Order of two Bloch levels at N in a body-centred cubic lattice with space group I4₁32

A particle in the infinite continuum has H = −∇² + V, with

V = 0.6 C₁
C₁ = sin(x + y) + sin(x − y) + cyclic

Lengths are in units of a/2π and energies of (2πħ/a)²/2m, for a cube of side a. Reciprocal vectors G = (h, j, l) have integer entries with h + j + l even, and |G|² = h² + j² + l².

At Bloch vector k = (1/2, 1/2, 0), sector A is odd under (x, y, z) → (−x, −y + π, z) and (−y + π/2, −x + π/2, −z + π/2). Sector B is even under (−x, −y + π, z) and (−y + π/2, −x + π/2, −z + π/2). Bound their lowest levels, E_A and E_B, and Δ = E_B − E_A. “+ cyclic” adds the two images, under x → y → z → x, of all the terms before it in its sum.

Bounds are rounded outwards (lower ones down, upper ones up). Percentages and bounds on Δ come from the printed numbers.

Term by term V ≥ −(0.6×6) = −3.6, and subdividing the cell proves V ≥ v = −1.81.

Sector A has symmetrized waves of kinetic energy 0.5, 1.5, 2.5, …, of which nine are needed.

function | kinetic energy t | mean square
f₁ = cos(x/2 + y/2) − sin(x/2 + y/2) | 0.5 | 1
f₂ = cos(x/2 − y/2 + z) + sin(x/2 − y/2 − z) | 1.5 | 1
f₃ = cos(3x/2 − y/2) + sin(3x/2 − y/2) − cos(x/2 − 3y/2) + sin(x/2 − 3y/2) | 2.5 | 2
f₄ = cos(3x/2 + y/2 + z) − sin(3x/2 + y/2 − z) + sin(x/2 + 3y/2 + z) + cos(x/2 + 3y/2 − z) | 3.5 | 2
f₅ = sin(3x/2 + y/2 + z) − cos(3x/2 + y/2 − z) + cos(x/2 + 3y/2 + z) + sin(x/2 + 3y/2 − z) | 3.5 | 2
f₆ = cos(3x/2 + 3y/2) + sin(3x/2 + 3y/2) | 4.5 | 1
f₇ = cos(x/2 + y/2) sin 2z − sin(x/2 + y/2) sin 2z | 4.5 | 1/2
f₈ = sin(3x/2 − 3y/2 + z) − cos(3x/2 − 3y/2 − z) | 5.5 | 1
f₉ = sin(3x/2 − y/2 + 2z) + cos(3x/2 − y/2 − 2z) − sin(x/2 − 3y/2 + 2z) + cos(x/2 − 3y/2 − 2z) | 6.5 | 2

C₁f₁ = −(1/2) f₁ − f₂ + (1/2) f₃ + (1/2) f₄ + (1/2) f₅ + (1/2) f₆
Vf₁ = −0.3 f₁ − 0.6 f₂ + 0.3 f₃ + 0.3 f₄ + 0.3 f₅ + 0.3 f₆
C₁f₂ = −f₁ + (1/2) f₂ − (1/2) f₃ + (1/2) f₅ + f₇ + (1/2) f₈ + (1/2) f₉
Vf₂ = −0.6 f₁ + 0.3 f₂ − 0.3 f₃ + 0.3 f₅ + 0.6 f₇ + 0.3 f₈ + 0.3 f₉

So f₁ has energy θ = 0.5 − 0.3 = 0.2, and squared couplings (after normalization) w₂ = 0.6² = 0.36, w₃ = 0.3²×2 = 0.18, w₄ = 0.3²×2 = 0.18, w₅ = 0.3²×2 = 0.18 and w₆ = 0.3² = 0.09. Orthogonal to f₁ and f₂, H ≥ t + v ≥ 2.5 − 1.81 = 0.69. So E = −0.34 is a lower bound if the Schur complement of H − E on f₁ and f₂ is nonnegative. Each other function lowers that by at most the product of its couplings over t + v − E, which leaves [[a, b], [b, c]], with
a = 0.54 − 0.18/1.03 − 0.36/2.03 − 0.09/3.03 ≥ 0.158
c = 2.14 − 0.18/1.03 − 0.18/2.03 − 0.18/3.03 − 0.09/4.03 − 0.18/5.03 ≥ 1.759
|b| = |−0.6 + 0.18/1.03 − 0.18/2.03| ≤ 0.514
As a > 0 and ac ≥ b², E_A ≥ −0.34. From above, f₁ + u f₂ has energy (0.2 − 1.2 u + 1.8 u²)/(1 + u²), and u = 0.33 gives E_A ≤ 0.01.

Sector B starts at t = 0.5, 1.5, 2.5, …, of which nine are needed.

function | t | mean square
g₁ = cos(x/2 + y/2) + sin(x/2 + y/2) | 0.5 | 1
g₂ = cos(x/2 − y/2 + z) − sin(x/2 − y/2 − z) | 1.5 | 1
g₃ = cos(3x/2 − y/2) − sin(3x/2 − y/2) − cos(x/2 − 3y/2) − sin(x/2 − 3y/2) | 2.5 | 2
g₄ = cos(3x/2 + y/2 + z) + sin(3x/2 + y/2 − z) − sin(x/2 + 3y/2 + z) + cos(x/2 + 3y/2 − z) | 3.5 | 2
g₅ = sin(3x/2 + y/2 + z) + cos(3x/2 + y/2 − z) − cos(x/2 + 3y/2 + z) + sin(x/2 + 3y/2 − z) | 3.5 | 2
g₆ = cos(3x/2 + 3y/2) − sin(3x/2 + 3y/2) | 4.5 | 1
g₇ = cos(x/2 + y/2) sin 2z + sin(x/2 + y/2) sin 2z | 4.5 | 1/2
g₈ = sin(3x/2 − 3y/2 + z) + cos(3x/2 − 3y/2 − z) | 5.5 | 1
g₉ = sin(3x/2 − y/2 + 2z) − cos(3x/2 − y/2 − 2z) − sin(x/2 − 3y/2 + 2z) − cos(x/2 − 3y/2 − 2z) | 6.5 | 2

C₁g₁ = (1/2) g₁ + g₂ − (1/2) g₃ − (1/2) g₄ + (1/2) g₅ − (1/2) g₆
Vg₁ = 0.3 g₁ + 0.6 g₂ − 0.3 g₃ − 0.3 g₄ + 0.3 g₅ − 0.3 g₆
C₁g₂ = g₁ − (1/2) g₂ + (1/2) g₃ + (1/2) g₅ + g₇ + (1/2) g₈ + (1/2) g₉
Vg₂ = 0.6 g₁ − 0.3 g₂ + 0.3 g₃ + 0.3 g₅ + 0.6 g₇ + 0.3 g₈ + 0.3 g₉

Here θ = 0.5 + 0.3 = 0.8, and w₂ = 0.6² = 0.36, w₃ = 0.3²×2 = 0.18, w₄ = 0.3²×2 = 0.18, w₅ = 0.3²×2 = 0.18 and w₆ = 0.3² = 0.09. Keeping g₁ and g₂, with E = −0.18 below 2.5 − 1.81:
a = 0.98 − 0.18/0.87 − 0.36/1.87 − 0.09/2.87 ≥ 0.549
c = 1.38 − 0.18/0.87 − 0.18/1.87 − 0.18/2.87 − 0.09/3.87 − 0.18/4.87 ≥ 0.953
|b| = |0.6 + 0.18/0.87 − 0.18/1.87| ≤ 0.711
As a > 0 and ac ≥ b², E_B ≥ −0.18. From above, g₁ + u g₂ has energy (0.8 + 1.2 u + 1.2 u²)/(1 + u²), and u = −0.72 gives E_B ≤ 0.37.

So far −0.19 ≤ Δ ≤ 0.71, which leaves the order open. Now let P project on a sector's n functions of least kinetic energy, listed above or not. Ritz's upper bound ignores the rest. Schur's lower bound keeps the couplings to them, but lowers V to −1.81 among them. Aronszajn's lowers W = V + 1.81 ≥ 0 to WP(PWP)⁻¹PW, and also bounds the second level, which Temple's inequality needs.

sector | n | Ritz (upper) | Schur | Aronszajn | Temple | (upper − best lower)/splitting | time
A | 1 | 0.20 | −0.81 | −0.59 | −53.25 | 239% | 4 ms
A | 3 | −0.03 | −0.30 | −0.25 | −0.51 | 67% | 5 ms
A | 7 | −0.172 | −0.188 | −0.186 | −0.221 | 4.2% | 4 ms
A | 18 | −0.18303 | −0.18356 | −0.18355 | −0.18625 | 0.16% | 6 ms
A | 41 | −0.1834725 | −0.1834750 | −0.1834749 | −0.1834999 | 0.00073% | 9 ms
B | 1 | 0.80 | −0.64 | −0.45 | no bound | 378% | 4 ms
B | 3 | 0.24 | 0.08 | 0.10 | −0.21 | 42% | 4 ms
B | 7 | 0.177 | 0.134 | 0.139 | 0.029 | 12% | 6 ms
B | 18 | 0.14732 | 0.14687 | 0.14689 | 0.14350 | 0.13% | 6 ms
B | 41 | 0.1469410 | 0.1469384 | 0.1469384 | 0.1469033 | 0.00079% | 8 ms

Hence 0.3304109 ≤ Δ ≤ 0.3304159, and A is lower. Among all the levels at this k (uncertified), E_A is band 1 and E_B is band 2.

First-order perturbation theory gives Δ = 0.6. Second order gives 0.2 − 0.36/1 − 0.18/2 − 0.36/3 − 0.09/4 ≈ −0.393 for A, which is provably too low, by about 63% of |Δ|. For B it gives 0.8 − 0.36/1 − 0.18/2 − 0.36/3 − 0.09/4 ≈ 0.208, which is provably too high, by about 18% of |Δ|.

Against E_A ≈ −0.18347, at n = 7 the Ritz value, −0.17290, is 0.01057 too high and the Schur bound, −0.18733, is 0.00386 too low. The omitted part of the state has mean kinetic energy 6.7 and mean potential −0.1 (uncertified), where the bound assumes −1.81. Giving every omitted function the least of their kinetic energies, 5.5, makes the Schur bound −0.19230, which multiplies its error by 2.3. Using the floor −3.6 instead makes the Schur bound −0.19659, which multiplies its error by 3.4.